Bounds on the magnetization curve of the spin-1/2 Heisenberg antiferromagnet on a 3/8-depleted square lattice, J = (1, 1/2, 3/4)

Spins 1/2 sit on an infinite square lattice with 3/8 of its sites removed. Its 2D cell has five sites (A, B, C, D1, D2), and B(−1,0) is B shifted by (−1,0) cells. Each cell's six bonds form three symmetry classes:
class 1, J₁ = 1: A–B, A–B(−1,0) (making chains)
class 2, J₂ = 1/2: C–D1, C–D2(0,1) (making three-site paths)
class 3, J₃ = 3/4: A–D1, A–D2 (making three-site paths)
H = Σ J Sᵢ·Sⱼ − h Σ Sᶻᵢ counts each bond once, with ħ = 1. Bound the ground-state energy per site e at every h ≥ 0, and the field h* at which all spins become polarized.

Decimal bounds and ranges are rounded outwards (lower ends down, upper ends up). Gaps come from the rounded bounds.

Let c₁, c₂, c₃ be the mean of ⟨S·S⟩ over each class, and m that of ⟨Sᶻ⟩, which by site letter is m = (1/5)m(A) + (1/5)m(B) + (1/5)m(C) + (2/5)m(D). Then e = (2/5)c₁ + (1/5)c₂ + (3/10)c₃ − hm. A piece with total spin T has Tᶻ ≤ T, so any rising line under its levels, plotted against T, is an operator inequality in Tᶻ. Averaged over the piece's symmetry copies, it holds for these means in any state. S₁, S₂, … are a piece's spins as listed, and a sum of spins shares its letter with its quantum number.

The bond A–B has levels −3/4, 1/4 at T = 0, 1, so c₁ ≥ max[−3/4, m(A) + m(B) − 3/4].
The bond C–D1 likewise gives c₂ ≥ max[−3/4, m(C) + m(D) − 3/4].
The bond A–D1 likewise gives c₃ ≥ max[−3/4, m(A) + m(D) − 3/4].
(a) On the four-arm star {A, B, D1, D2, B(−1,0)}, K = S₂+S₃+S₄+S₅ and T = S₁+K give S₁·K = (1/2)T(T+1) − (1/2)K(K+1) − 3/8. Its lowest level for each T is −1, −3/2, 1 at T = 1/2, 3/2, 5/2, and Tᶻ averages to m(A) + 2m(B) + 2m(D). So
  2c₁ + 2c₃ ≥ max[−3/2, (5/2)m(A) + 5m(B) + 5m(D) − 21/4].
(b) On the three-arm star {A, B, D1, D2}, K = S₂+S₃+S₄ and T = S₁+K give S₁·K = (1/2)T(T+1) − (1/2)K(K+1) − 3/8. Its lowest level for each T is −3/4, −5/4, 3/4 at T = 0, 1, 2, and Tᶻ averages to m(A) + m(B) + 2m(D). So
  c₁ + 2c₃ ≥ max[−5/4, 2m(A) + 2m(B) + 4m(D) − 13/4].
(c) On the two-arm star {C, D1, D2(0,1)}, K = S₂+S₃ and T = S₁+K give S₁·K = (1/2)T(T+1) − (1/2)K(K+1) − 3/8. Its lowest level for each T is −1, 1/2 at T = 1/2, 3/2, and Tᶻ averages to m(C) + 2m(D). So
  2c₂ ≥ max[−1, (3/2)m(C) + 3m(D) − 7/4].

Minimizing e under these, with c₁ ≤ 1/4, c₂ ≤ 1/4, c₃ ≤ 1/4, |m(A)| ≤ 1/2, |m(B)| ≤ 1/2, |m(C)| ≤ 1/2 and |m(D)| ≤ 1/2, gives a broken line:
h | optimal c₁, c₂, c₃ | optimal m(A), m(B), m(C), m(D) | e ≥
0 to 1/2 | −3/4, −1/2, 0 | −1/2, 1/2, 0, 1/4 | −2/5 − (1/10)h
1/2 to 7/8 | −1/4, −1/2, −1/2 | 0, 1/2, 0, 1/4 | −7/20 − (1/5)h
7/8 to 11/4 | −7/12, 1/4, −1/6 | −1/6, 1/3, 1/2, 1/2 | −7/30 − (1/3)h
above 11/4 | 1/4, 1/4, 1/4 | 1/2, 1/2, 1/2, 1/2 | 9/40 − (1/2)h
As e is concave in h, and its slope is at least −1/2, only the corners need proof, each by a positive combination of the inequalities:
  h = 0: e = (1/10)c₁ + (3/10)(c₁ + c₃) + (1/5)c₂ ≥ −3/40 − 9/40 − 1/10 = −2/5
  h = 1/2: e = (1/10)(c₁ − m(A) − m(B)) + (3/10)(c₁ + c₃) + (1/15)c₂ + (1/30)(4c₂ − 3m(C) − 6m(D)) ≥ −3/40 − 9/40 − 1/30 − 7/60 = −9/20
  h = 7/8: e = (1/8)(c₁ − m(A) − m(B)) + (1/10)(c₂ − m(C) − m(D)) + (1/4)(c₁ + c₃) + (1/40)(c₁ + 2c₃ − 2m(A) − 2m(B) − 4m(D)) + (1/40)(4c₂ − 3m(C) − 6m(D)) ≥ −3/32 − 3/40 − 3/16 − 13/160 − 7/80 = −21/40
  h = 11/4: e = (7/20)(−m(C)) + (3/10)(−m(D)) + (1/4)(c₁ − m(A) − m(B)) + (1/5)(c₂ − m(C) − m(D)) + (3/20)(c₁ + 2c₃ − 2m(A) − 2m(B) − 4m(D)) ≥ −7/40 − 3/20 − 3/16 − 3/20 − 39/80 = −23/20

Trial states give upper bounds. In the cone state the spins have azimuth 0° at A, 180° at B, 0° at C, 180° at D1, 180° at D2 in every cell, and one polar angle θ. So e ≤ −(9/40) sin²θ + (9/40) cos²θ − (1/2)h cos θ, which is least at cos θ = (5/9)h, up to 1.
State 1 has A and C down and the rest up: c₁ = −1/4, c₂ = −1/4, c₃ = −1/4 and m = 1/10, so e ≤ −9/40 − (1/10)h.
State 2 has A down and the rest up: c₁ = −1/4, c₂ = 1/4, c₃ = −1/4 and m = 3/10, so e ≤ −1/8 − (3/10)h.
State 3 has all spins up: c₁ = 1/4, c₂ = 1/4, c₃ = 1/4 and m = 1/2, so e ≤ 9/40 − (1/2)h.

The pieces are added one at a time below. Gaps are relative to 0.225, the size of the trial energy at h = 0. The last column is what the inequalities allow once e is at most the trial energy, before that is rounded.
h | e ≥ from bonds | with (a) | with (b) | with (c) | e ≤ | gap | m over its saturated value
0 | −0.675 | −0.450 | −0.450 | −0.400 | −0.225 (state 1) | 78% | ≤ 0.68
0.5 | −0.725 | −0.500 | −0.500 | −0.450 | −0.275 (state 2) | 78% | ≤ 0.78
1 | −0.775 | −0.575 | −0.567 | −0.567 | −0.425 (state 2) | 63% | 0.05 to 0.83
1.5 | −0.925 | −0.750 | −0.734 | −0.734 | −0.575 (state 2) | 71% | 0.25 to 0.92
2 | −1.075 | −0.925 | −0.900 | −0.900 | −0.775 (state 3) | 56% | 0.44 to 1.00
2.5 | −1.225 | −1.100 | −1.067 | −1.067 | −1.025 (state 3) | 19% | 0.61 to 1.00

Above h = 11/4 the lower bound equals the polarized state's energy, so h* ≤ 11/4. The cone is lower than that state up to h = 9/5. Small tilts εu, with u = 5, −3, 0, −1, −1 on A, B, C, D1, D2, do better. As Σ(uᵢ − uⱼ)² is 128, 2 and 72 by class, they change a cell's energy by ε²/2 times hΣSᵢuᵢ² − ΣJSᵢSⱼ(uᵢ − uⱼ)² = 18h − 183/4, which is negative for h < 61/24. So 2.541 ≤ h* ≤ 2.750.